Contact wells on a network of wires

A network has the vertices A, B, C, wires of lengths AB = 1 and AC = 2, and no leads. A continuous ψ on it has the energy ∫ψ′² − Σgᵢψ(i)², with g = (−3, 2, −1/2) at the vertices. Enclose the lowest energy E₀.

Bounds are rounded outwards (lower ones down, upper ones up). Gaps and percentages come from the rounded numbers as printed.

At fixed values v on the wells, the least ∫(ψ′² + κ²ψ²) is κv·Mv. A stretch of length L adds coth κL to M's diagonal at both ends and −1/sinh κL between them. So E₀ ≥ −κ² exactly when κM − diag g ≥ 0, and as no off-diagonal entry is positive it is enough that κ(Mv)ᵢ ≥ gᵢvᵢ for one positive v. Rational e^κ makes M rational.

κ = ln 12 gives (coth, 1/sinh) = (145/143, 24/143) for L = 1 and (20737/20735, 288/20735) for L = 2. With v = (1, 1, 1),
  (3454/1885) ln 12 ≥ −3, as (Mv)₁ = 41762/20735 − 24/143 − 288/20735 = 3454/1885
  (11/13) ln 12 ≥ 2, as (Mv)₂ = −24/143 + 145/143 = 11/13
  (143/145) ln 12 ≥ −1/2, as (Mv)₃ = −288/20735 + 20737/20735 = 143/145
so E₀ ≥ −ln²12 > −6.18.

κ = ln 8 gives (coth, 1/sinh) = (65/63, 16/63) for L = 1 and (4097/4095, 128/4095) for L = 2. With v = (1, 4, 1),
  (4034/4095) ln 8 ≥ −3, as (Mv)₁ = 2774/1365 − 64/63 − 128/4095 = 4034/4095
  (244/63) ln 8 ≥ 8, as (Mv)₂ = −16/63 + 260/63 = 244/63
  (63/65) ln 8 ≥ −1/2, as (Mv)₃ = −128/4095 + 4097/4095 = 63/65
so E₀ ≥ −ln²8 > −4.33.

κ = ln 7 gives (coth, 1/sinh) = (25/24, 7/24) for L = 1 and (1201/1200, 49/1200) for L = 2. Then v = (1, 8, 0) has Mv = (−349/1200, 193/24, −49/1200), and κv·Mv = (−349/1200 + 193/3) ln 7 < −3 + 128 = Σgv². So E₀ ≤ −ln²7 < −3.78.

So −4.33 ≤ E₀ ≤ −3.78, a gap of 14% of |E₀|. Numerically (uncertified) E₀ ≈ −3.867. On the same scale the lower bounds −6.18 and −4.33 miss it by 60% and 12%, and the upper by 2.2%.